A parabolic quantum dot with Rashba coupling in a magnetic field

An electron in the continuum plane has H = ½π² + 1.125r² + (σ_xπ_y − σ_yπ_x), with π = p + 2(−y, x) for a field B = 4, Pauli matrices σ and ħ = m = e = 1. Enclose E, the lowest level with J = L_z + σ_z/2 = 1/2.

Bounds, including intermediate ones, are rounded outwards (lower ones down, upper ones up). Relative gaps and percentages come from the printed numbers.

The Fock–Darwin frequencies are Ω = √(2.25 + 4) = 2.5 and Ω ± B/2 = 4.5 and 0.5. With n₊ and n₋ circular quanta, L_z = n₊ − n₋ and the energy is 2.5 + 4.5n₊ + ½n₋. The coupling raises n₊ while turning ↑ to ↓, with the squared element (1·4.5)²(n₊ + 1)/2.5 = 8.1(n₊ + 1), and raises n₋ while turning ↓ to ↑, with 0.1(n₋ + 1). The sector is a chain with energies aᵢ and bonds bᵢ from i to i + 1:
i | n₊, n₋, spin | aᵢ | bᵢ²
0 | 0, 0, ↑ | 2.5 | 8.1
1 | 1, 0, ↓ | 7 | 0.1
2 | 1, 1, ↑ | 7.5 | 16.2
3 | 2, 1, ↓ | 12 | 0.2
4 | 2, 2, ↑ | 12.5 | 24.3
5 | 3, 2, ↓ | 17 | 0.3
6 | 3, 3, ↑ | 17.5 | 32.4
7 | 4, 3, ↓ | 22 | 0.4

Read as a gauge field, the coupling costs 1, and the diamagnetic inequality gives H ≥ 1.5 − 1 = 0.5. Completing a square on each mode instead leaves 2.5 − 1.8 for ↑ and 2.5 − 0.2 for ↓, so H ≥ 0.7.

Cutting the chain gives upper bounds. For lower bounds, Cauchy–Schwarz trades each bond b of the tail for shifts −w and −b²/w of its two sites. If the tail then stays above ε, there are at most as many levels below ε as negative pivots dᵢ = aᵢ − ε − bᵢ²/dᵢ₊₁.

Keep 3 sites, with w alternating between 1.7 and 0.021 from b₂ on. Site 3 becomes 12 − 0.021 − 16.2/1.7 ≥ 2.4495, and site 4 becomes 12.5 − 1.7 − 0.2/0.021 ≥ 1.2761. Every two sites these rise by 0.24 and 0.24. At ε = 1.1179:
  d₂ = 6.3821 − 1.7 ≈ 4.6821
  d₁ = 5.8821 − 0.1/4.6821 ≈ 5.860742
  d₀ = 1.3821 − 8.1/5.860742 ≈ 0.000022
With no negative pivots, E ≥ 1.1179. The plain cut at ε = 1.1191 has
  d₂ = 6.3809
  d₁ = 5.8809 − 0.1/6.38 ≈ 5.86523
  d₀ = 1.3809 − 8.1/5.86523 ≈ −0.00012
With one negative pivot, E ≤ 1.1191.

Keep 6 sites, with w alternating between 0.021 and 1.7 from b₅ on. Site 6 becomes 17.5 − 1.7 − 0.3/0.021 ≥ 1.51428571428, and site 7 becomes 22 − 0.021 − 32.4/1.7 ≥ 2.92017647058. Every two sites these rise by 0.24 and 0.24. At ε = 1.11809175778:
  d₅ = 15.88190824222 − 0.021 ≈ 15.86090824
  d₄ = 11.38190824222 − 24.3/15.86090824 ≈ 9.84983961
  d₃ = 10.88190824222 − 0.2/9.84983961 ≈ 10.86160334306
  d₂ = 6.38190824222 − 16.2/10.86160334306 ≈ 4.89041573524
  d₁ = 5.88190824222 − 0.1/4.89041573524 ≈ 5.8614600829195
  d₀ = 1.38190824222 − 8.1/5.8614600829195 ≈ 0.0000000000051
With no negative pivots, E ≥ 1.11809175778. The plain cut at ε = 1.11809175825 has
  d₅ = 15.88190824175
  d₄ = 11.38190824175 − 24.3/15.881908 ≈ 9.851865
  d₃ = 10.88190824175 − 0.2/9.851865 ≈ 10.86160752
  d₂ = 6.38190824175 − 16.2/10.86160752 ≈ 4.890416308
  d₁ = 5.88190824175 − 0.1/4.890416308 ≈ 5.861460084844
  d₀ = 1.38190824175 − 8.1/5.861460084844 ≈ −0.000000000011
With one negative pivot, E ≤ 1.11809175825.

In exact arithmetic, with gaps relative to the oscillator energy 2.5:
sites | first w | lower | upper | relative gap | seconds
1 | 1.7 | 0.7 | 2.6 | 0.76 | 0.03
2 | 0.022 | 1.1177 | 1.1220 | 0.0017 | 0.04
3 | 1.7 | 1.1179 | 1.1191 | 4.8e-4 | 0.04
4 | 0.021 | 1.1180916 | 1.1180940 | 9.6e-7 | 0.04
5 | 1.7 | 1.11809171 | 1.11809206 | 1.4e-7 | 0.04
6 | 0.021 | 1.11809175778 | 1.11809175825 | 1.9e-10 | 0.04

The eigenstate's weights on sites 0 to 5 are about 0.8084, 0.1906, 8.0e-4, 1.1e-4, 2.3e-7 and 2.2e-8 (uncertified). The unrounded weights of all sites give ⟨σ_z⟩ ≈ 0.619. Second-order perturbation theory from site 0 gives 2.5 − 8.1/4.5 ≈ 0.700, which is below the best lower bound by 17% of 2.5.

The lowest level at six values of J:
J | without the coupling | lower | upper
3/2 | 7 | 4.63404 | 4.63405
1/2 | 2.5 | 1.11809 | 1.11810
−1/2 | 2.5 | 1.53071 | 1.53072
−3/2 | 3 | 1.95530 | 1.95531
−5/2 | 3.5 | 2.38792 | 2.38793
−7/2 | 4 | 2.82642 | 2.82643
Of these, J = 1/2 is the lowest.